Is there a gap in a qutrit chain with the move 00 ↔ 01 ↔ 21?

Each site of an infinite chain has the states |0⟩, |1⟩, |2⟩, and H = Σhᵢ, where hᵢ acts on 2 consecutive sites as P₁ + (1/2)P₂, with orthogonal projectors on
P₁: 2|00⟩ + 3|01⟩ − |21⟩
P₂: the span of |11⟩, |12⟩
Bound Δ, the infimum of the positive spectrum over all finite defects and domain walls between zero-energy states.

All bounds are rounded outwards (lower ones down, upper ones up). The percentage width comes from the printed bounds, as does the percentage after “at least”, which is rounded down.

Up to period 3, the repeating patterns on which no term acts are 2, 02 and 022.

Upper bounds. H maps a finite defect in such patterns only to other shapes and positions of it, and any positive level among these is at least Δ. A search of hundreds of defects for low levels gave these examples:
- …222 1 222…, …222 00 222… and …222 01 222… form a closed class, which stays in place. On it 14H = [[8,−2,−3], [−2,4,6], [−3,6,16]]. Here the lowest level is (21 − √329)/28 ≤ 0.1023.
- …222 100 222… belongs to a closed class of 17 shapes, which stays in place. Here the lowest level is at most 0.00825737.

On 3 sites, h₁+h₂ splits the strings on which it acts into connected classes:
000 001 010 011 021 210 211: [[8,6,6,0,−2,−2,0], [6,13,0,6,−3,0,−2], [6,0,9,0,0,−3,0], [0,6,0,16,0,0,−3], [−2,−3,0,0,1,0,0], [−2,0,−3,0,0,1,0], [0,−2,0,−3,0,0,8]]/14, characteristic polynomial x²(2x − 1)(686x⁴ − 2401x³ + 2660x² − 952x + 27), eigenvalues 0 (×2), 0.0310, 1/2, 0.673, 1.14, …
002 012 212: [[4,6,−2], [6,16,−3], [−2,−3,8]]/14, characteristic polynomial (2x − 1)(14x² − 21x + 2), eigenvalues (21 − √329)/28, 1/2, (21 + √329)/28
100 101 121: [[4,6,−2], [6,9,−3], [−2,−3,8]]/14, characteristic polynomial x(28x² − 42x + 13), eigenvalues 0, (21 − √77)/28, (21 + √77)/28
110 (and 2 more with this spectrum): 1/2
111 (and 1 more with this spectrum): 1
200 201 221: [[4,6,−2], [6,9,−3], [−2,−3,1]]/14, eigenvalues 0 (×2), 1

Lower bounds. Let εₘ be the least nonzero level of m consecutive terms with open ends. Terms more than 1 apart commute, so their products are ≥ 0, and ‖h‖ ≤ 1. Squaring the block and adding its translates, as Knabe did, then gives Δ ≥ (mεₘ − 1)/(m − 1), which no length below makes positive. More flexibly, a semidefinite program makes Σᵢⱼhᵢhⱼ/(m − |i − j|) − γΣhᵢ/m + Y⊗1 − 1⊗Y ≥ 0 on the block, where Y acts on the excited states of m − 1 terms, within each class of strings that they connect. Over all translates Y cancels and only distant products are missing, so H² ≥ γH and Δ ≥ γ.
m | largest matrix | εₘ ≥ | in the class of | unknowns in Y | γ | seconds
2 | 7 | 0.0309 | 000 | 3 | fails (≈ −0.37) | 0.02
3 | 17 | 0.00497 | 0000 | 30 | fails (≈ −0.056) | 0.05
4 | 41 | 0.00497 | 20000 | 240 | 0.00777 | 0.3
5 | 99 | 0.00497 | 020000 | 1588 | 0.00825734 | 2
6 | 239 | 0.00497 | 0220000 | – | not run | 0.1

What mattered at m = 5. Each version of that inequality is limited by a worst block state (uncertified), whose products at distance 0, 1, … add up to about the best γ, in units of its energy. With Y = 0 it has ≈0, ≈0, 25, 55, 20% of its energy on successive terms (averaged over degenerate states), whereas Y forces equal shares.
version | % of its energy in the leading parts of h | products by distance | γ
Y = 0 | P₁: 58, P₂: 42 | 0.790, −1.006, 0.041, ≈0, ≈0 | none
no products beyond distance 1 | P₁: 52, P₂: 48 | 0.759, −0.819 | none
full | P₂: 50, P₁: 50 | 0.7476, −0.7567, 0.0162, 0.0011, ≈0 | 0.00825734

So 0.00825734 ≤ Δ ≤ 0.00825737, a width of under 0.001% of the upper bound. The level ε₆ ≤ 0.00498, with ≈0, ≈0, ≈0, 20, 54, 26% of its energy on successive terms (averaged over its degenerate states), lies at least 39% below Δ: the ends put it inside the bulk gap.